A particle in a convex hexagon

The vertices are A(0, 0), B(4, 0), C(5, 1), D(3, 4), E(2, 4) and F(0, 3). Bound the lowest eigenvalue λ of the continuum −∇² with hard walls.

Bounds are rounded outwards (lower ones down, upper ones up), and mean energies are rounded up. Gaps and errors come from the printed bounds.

Each side has a linear function d that vanishes on it, and a point's distance from it is d/|∇d|.

side | function | length | value at (2, 2) | length/distance
AB | d₁ = y | 4 | 2 | 2
BC | d₂ = y + 4 − x | √2 | 4 | 1/2
CD | d₃ = 17 − 3x − 2y | √13 | 7 | 13/7
DE | d₄ = 4 − y | 1 | 2 | 1/2
EF | d₅ = x + 6 − 2y | √5 | 4 | 5/4
FA | d₆ = x | 3 | 2 | 3/2

The area is S = 15.5, the perimeter P = 15.256, and the last column adds up to Q = 7.6071. As 8d₁ + d₃ + 3d₅ = 35, the inradius is R ≤ 35/(8 + √13 + 3√5) ≤ 1.912. With j = 2.4048255… the first zero of J₀, the classical inequalities for convex regions give:

name | inequality | bound
Hersch | λ ≥ (π/2R)² | 0.6749
Makai | λ ≥ (πP/4S)² | 0.5975
Faber–Krahn | λ ≥ πj²/S | 1.172
Pólya–Szegő | λ ≤ j²Q/2S | 1.420
Pólya | λ ≤ (πP/2S)² | 2.391

Next, |∇ψ|² = (∂yψ)² + (∂xψ)². The longest chords in these directions are 4×(0, 1) (between E and (2, 0)) and 5×(1, 0) (between C and (0, 1)). On a chord t×v, the squared derivative along v costs at least π²/t², so λ ≥ π²(1/16 + 1/25) ≥ 1.011.

Barta's bound is the infimum of −∇²φ/φ for a positive φ. With φ = d₁^0.9 d₂^0.1 d₃^0.9 d₄^0.1 d₅^0.6 d₆^0.7 that ratio is

0.09/d₁² + 0.18/d₂² + 1.17/d₃² + 0.09/d₄² + 1.2/d₅² + 0.21/d₆² − 0.18/(d₁d₂) + 3.24/(d₁d₃) + 0.18/(d₁d₄) + 2.16/(d₁d₅) − 0.18/(d₂d₃) + 0.02/(d₂d₄) + 0.36/(d₂d₅) + 0.14/(d₂d₆) − 0.36/(d₃d₄) − 1.08/(d₃d₅) + 3.78/(d₃d₆) − 0.24/(d₄d₅) − 0.84/(d₅d₆).

Exact Bernstein coefficients on 11 triangles show it to be at least 0.836. At (2, 2), where d = (2, 4, 7, 2, 4, 2), it is 0.8383. This bound is below Faber–Krahn's.

Crouzeix–Raviart elements prove λ₂ ≥ 2.87, so Temple's bound is mean − variance/(2.87 − mean). The trial states are d₁d₂d₃d₄d₅d₆ times a polynomial. The mean energy and variance below belong to the polynomial that is best for Temple, and Rayleigh's upper bound has its own.

degree | terms | mean | variance | Temple | Rayleigh | gap/Rayleigh | time
0 | 1 | 1.428 | 0.544 | 1.050 | 1.428 | 26% | 7 ms
1 | 3 | 1.365 | 0.404 | 1.096 | 1.333 | 18% | 8 ms
2 | 6 | 1.358 | 0.376 | 1.109 | 1.298 | 15% | 10 ms
4 | 15 | 1.3712 | 0.317 | 1.159 | 1.281 | 9.5% | 20 ms
6 | 28 | 1.359 | 0.262 | 1.185 | 1.277 | 7.2% | 30 ms
8 | 45 | 1.347 | 0.227 | 1.197 | 1.27504 | 6.1% | 50 ms

Lehmann–Goerisch with 671 quintic finite-element functions gives 1.274065 ≤ λ ≤ 1.274067. Measured from the latter, Temple's error at degree 8 is about 79 times Rayleigh's. At E, with 153.4°, ψ grows as r^1.17, but these polynomials as r².